The one-dimensional exponential model of [Li–H–H]²⁺

Three electrons on a continuous line repel by w(r) = exp(−r/3), in atomic units. Fixed nuclei of charges 3, 1 and 1 at x = −1.5, 0 and 1.5 attract each with v(x) = −3 exp(−|x + 1.5|/3) − exp(−|x|/3) − exp(−|x − 1.5|/3). E is the lowest doublet. Nuclear repulsion is not included.

Bounds, including those on v, orbital energies and Onsager's cost, are rounded outwards (lower ones down, upper ones up). Gaps and the percentage recovered come from the printed numbers.

Cutting the line at ±9 with Neumann conditions can only lower E, and v ≥ −0.327 outside. With one, two or three electrons out there, their repulsion dropped and the rest bounded as below, the energy is at least −5.954 − 0.327 = −6.281, −3.345 − 2 × 0.327 = −3.999 or −3 × 0.327 = −0.981. So a lower bound for |x| < 9 holds on the whole line, up to −6.281.

At the nuclei, v(−1.5) = −3 − exp(−0.5) − exp(−1) = −3.974, v(0) = −3 exp(−0.5) − 1 − exp(−0.5) = −3.426 and v(1.5) = −3 exp(−1) − exp(−0.5) − 1 = −2.710. Inside the cuts, orbitals 1 to 4 have energies of at least −3.345, −2.634, −2.034, −1.560. Dropping w gives E ≥ −2 × 3.345 − 2.634 = −9.324.

Onsager: w is positive definite, so the three electrons with countercharges 1.4, 0.8 and 0.5 at −1.5, 0 and 1.5 have energy ≥ 0, self-terms included. In place of their repulsion, v becomes −1.6 exp(−|x + 1.5|/3) − 0.2 exp(−|x|/3) − 0.5 exp(−|x − 1.5|/3), at a cost of ½(3 + 1.4² + 0.8² + 0.5²)w(0) + 1.52w(1.5) + 0.7w(3) ≤ 4.105. The new levels inside the cuts give E ≥ −2 × 1.467 − 1.006 − 4.105 = −8.045, recovering 70% of w's effect (about 1.83).

A preliminary trial state gives E ≤ −7.49. Bazley's inequality w ≥ P[P(w + c)⁻¹P]⁻¹P − c holds for any projection P and shift c > 0. If P keeps the orbital products with energy under the cutoff −7.49 + 3c, all others stay at or above −7.49, and a finite matrix gives the bound. Projected singly, the pairs in the orbitals (1,1,2), even or odd under exchange, would trade means for harmonic means:
pair | number | ⟨w⟩ | 1/⟨1/(w + 0.15)⟩ − 0.15
(1,1) even | 1 | 0.754 | 0.721
(1,2) odd | 1.5 | 0.625 − 0.089 ≈ 0.536 | 0.505
(1,2) even | 0.5 | 0.625 + 0.089 ≈ 0.714 | 0.669
First order is about −9.324 + 0.754 + 1.5 × 0.536 + 0.5 × 0.714 ≈ −7.409. The cutoff −7.04 keeps 16 doublets and gives −7.502. The best trial state's main configurations in the first eight orbitals have these uncertified weights.
orbitals | energy | in that matrix's lowest state | in the best trial state
(1,1,2) | −2 × 3.345 − 2.634 = −9.324 | 0.9052 | 0.9019
(1,1,3) | −2 × 3.345 − 2.034 = −8.724 | 0.0341 | 0.0345
(1,1,4) | −2 × 3.345 − 1.560 = −8.250 | 0.0310 | 0.0314
(1,2,3) | −3.345 − 2.634 − 2.034 = −8.013 | 0.0278 | 0.0294
(1,2,2) | −3.345 − 2 × 2.634 = −8.613 | 0.0008 | 0.0007
(1,2,4) | −3.345 − 2.634 − 1.560 = −7.539 | 0.0005 | 0.0006
(2,2,3) | −2 × 2.634 − 2.034 = −7.302 | 0.0002 | 0.0002
all others | – | 0.0004 | 0.0013

Rayleigh–Ritz with walls at ±9 gives upper bounds, and gaps are relative to w's effect, 1.83.
c | cutoff | Neumann states | lower | upper | gap | time
0.15 | −7.04 | 16 | −7.502 | −7.491 | 0.60% | 60 ms
0.5 | −5.99 | 45 | −7.4956 | −7.4922 | 0.19% | 70 ms
1 | −4.49 | 140 | −7.4940 | −7.4927 | 0.071% | 0.10 s
2 | −1.49 | 673 | −7.49332 | −7.49298 | 0.019% | 0.36 s
So −7.49332 ≤ E ≤ −7.49298. The trial state has ⟨Σw⟩ ≈ 1.73 and largest natural occupations 1.991, 1.000, 0.008, 0.001, with 1.60, 0.86 and 0.54 electrons nearest to x = −1.5, 0 and 1.5.

Moving the three nuclei gives:
spacings | nuclear repulsion | that plus E
0.5, 0.5 | 4w(0.5) + 3w(1) = 5.5355 | [−2.89346, −2.89299]
1, 1 | 4w(1) + 3w(2) = 4.4064 | [−3.58676, −3.58636]
1.5, 1.5 | 4w(1.5) + 3w(3) = 3.529761 | [−3.96356, −3.96321]
2, 2 | 4w(2) + 3w(4) = 2.8445 | [−4.17145, −4.17093]
3, 3 | 4w(3) + 3w(6) = 1.8775 | [−4.36076, −4.35976]
The total falls at each step outwards.